Lowest level of a polyomino of 18 squares with free and hard walls

· · A · ·
B C D E F
G H I J K
L M N O P
· Q R · ·

In the union of these 18 unit squares, a particle has the energy ∫|∇ψ|² + ∮αψ², so that ∂ψ/∂n + αψ = 0 on the boundary. Here α = ∞ (hard, ψ = 0) along the bottom of QR, the right of A and the right of FKP; and α = 0 (free, or Neumann) on every other wall. Bound the lowest eigenvalue λ, in the continuum. How does λ respond to a change of one wall?

Bounds are rounded outwards (lower ones down, upper ones up). Gaps come from the printed bounds.

Along a straight run of squares, the energy per unit probability is at least the lowest level of an interval with the same length and end coefficients.

direction | runs | length | α at the ends | level ≥
along x | A | 1 | 0, ∞ | 2.467
along x | BCDEF, GHIJK, LMNOP | 5 | 0, ∞ | 0.098
along x | QR | 2 | 0, 0 | 0
along y | ADINR | 5 | 0, ∞ | 0.098
along y | BGL, EJO, FKP | 3 | 0, 0 | 0
along y | CHMQ | 4 | 0, ∞ | 0.154

No square's two runs are cheaper than B's, so slicing gives λ ≥ 0.098.

From above, try a piecewise bilinear ψ with these corner values:

 ·  ·  2  0  ·  ·
20 18  9  0  3  0
19 17 12  7  3  0
18 16 12  8  4  0
17 11  7  6  4  0
 ·  0  0  0  ·  ·

Summed over A to R, ∫|∇ψ|² = (304 + 30 + 316 + 460 + 124 + 54 + 30 + 124 + 124 + 102 + 76 + 166 + 246 + 120 + 64 + 96 + 526 + 256)/6 = 1609/3 and ∫ψ² = (412 + 12336 + 7210 + 1990 + 430 + 108 + 11040 + 7372 + 3484 + 1140 + 148 + 8728 + 4884 + 2508 + 1120 + 192 + 988 + 508)/36 = 32299/18. So λ ≤ 9654/32299 ≤ 0.2989.

Hersch's method gives each shared edge its own number p, and adds p∫ψ² over that edge to the energy on one side and −p∫ψ² on the other, which changes nothing in total. Each square then separates into intervals with these Robin coefficients at their ends (α at walls), and λ is at least the lowest square's level. The table gives each interval's two coefficients and its ground state, with rounded constants and coordinates measured within the square, and adds up the exact levels, each rounded down.

square | x ends: ground state | y ends: ground state | level ≥
A | (0, ∞): cos(πx/2) | (−1.35, 0): cosh(1.49(1−y)) | 2.467 − 2.231 = 0.236
B | (0, 0.2): cos(0.433x) | (0.06, 0): cos(0.243(1−y)) | 0.187 + 0.058 = 0.245
C | (−0.2, 0.61): cos(0.503x + 0.38) | (−0.01, 0): cosh(0.100(1−y)) | 0.252 − 0.011 = 0.241
D | (−0.61, 0.23): cosh(0.770(1−x) + 0.31) | (−0.06, 1.35): cos(0.911y + 0.066) | −0.593 + 0.830 = 0.237
E | (−0.23, 0.91): cos(0.618x + 0.36) | (−0.13, 0): cosh(0.369(1−y)) | 0.381 − 0.136 = 0.245
F | (−0.91, ∞): sin(0.515(1−x)) | (−0.01, 0): cosh(0.100(1−y)) | 0.265 − 0.011 = 0.254
G | (0, 0.2): cos(0.433x) | (0.12, −0.06): cos(0.228y − 0.49) | 0.187 + 0.051 = 0.238
H | (−0.2, 0.33): cos(0.248x + 0.68) | (0.18, 0.01): cos(0.425y − 0.40) | 0.061 + 0.180 = 0.241
I | (−0.33, 0.48): sinh(0.0894(1−x) + 0.19) | (0.2, 0.06): cos(0.500y − 0.38) | −0.009 + 0.249 = 0.240
J | (−0.48, 0.92): sinh(0.0374(1−x) + 0.041) | (0.12, 0.13): cos(0.495y − 0.24) | −0.002 + 0.244 = 0.242
K | (−0.92, ∞): sin(0.486(1−x)) | (0, 0.01): cos(0.0998y) | 0.236 + 0.009 = 0.245
L | (0, 0.42): cos(0.606x) | (0, −0.12): cosh(0.353y) | 0.367 − 0.125 = 0.242
M | (−0.42, 0.29): cosh(0.513(1−x) + 0.64) | (1.01, −0.18): cos(0.710y − 0.96) | −0.264 + 0.503 = 0.239
N | (−0.29, 0.24): cosh(0.349(1−x) + 0.84) | (0.79, −0.2): cos(0.600y − 0.92) | −0.122 + 0.359 = 0.237
O | (−0.24, 0.91): sin(0.606(1−x) + 0.59) | (0, −0.12): cosh(0.353y) | 0.367 − 0.125 = 0.242
P | (−0.91, ∞): sin(0.515(1−x)) | (0, 0): 1 | 0.265
Q | (0, 0.31): cos(0.530x) | (∞, −1.01): sinh(0.173y) | 0.280 − 0.031 = 0.249
R | (−0.31, 0): cosh(0.587(1−x)) | (∞, −0.79): sin(0.777y) | −0.345 + 0.604 = 0.259

Hence λ ≥ 0.236, set by A. Subdividing tightens this. Each row below uses the optimal p on its grid for the lower bound, and Rayleigh–Ritz with piecewise biquadratic functions for the upper one. Graded parts grow as 1:3:5:… from both ends.

parts per side | numbers p | functions | lower | upper | gap/upper | time
1 | 26 | 78 | 0.242 | 0.273 | 11% | 6 ms
2 equal | 124 | 302 | 0.249 | 0.269 | 7.4% | 20 ms
4 graded | 536 | 1182 | 0.2568 | 0.2647 | 3.0% | 50 ms
8 graded | 2224 | 4670 | 0.2602 | 0.2634 | 1.2% | 0.2 s
16 graded | 9056 | 18558 | 0.2616 | 0.2629 | 0.49% | 1.0 s

With a single wall changed, the same two methods give these enclosures of λ, for seven of the twelve walls.

wall | α | lower | upper
bottom of QR | ∞ → 0 | 0.1301 | 0.1313
right of A | ∞ → 0 | 0.1750 | 0.1751
right of FKP | ∞ → 0 | 0.1502 | 0.1538
right of R | 0 → ∞ | 0.2808 | 0.2839
bottom of L | 0 → ∞ | 0.4023 | 0.4069
left of BGL | 0 → ∞ | 0.6547 | 0.6610
left of A | 0 → ∞ | 0.2958 | 0.3010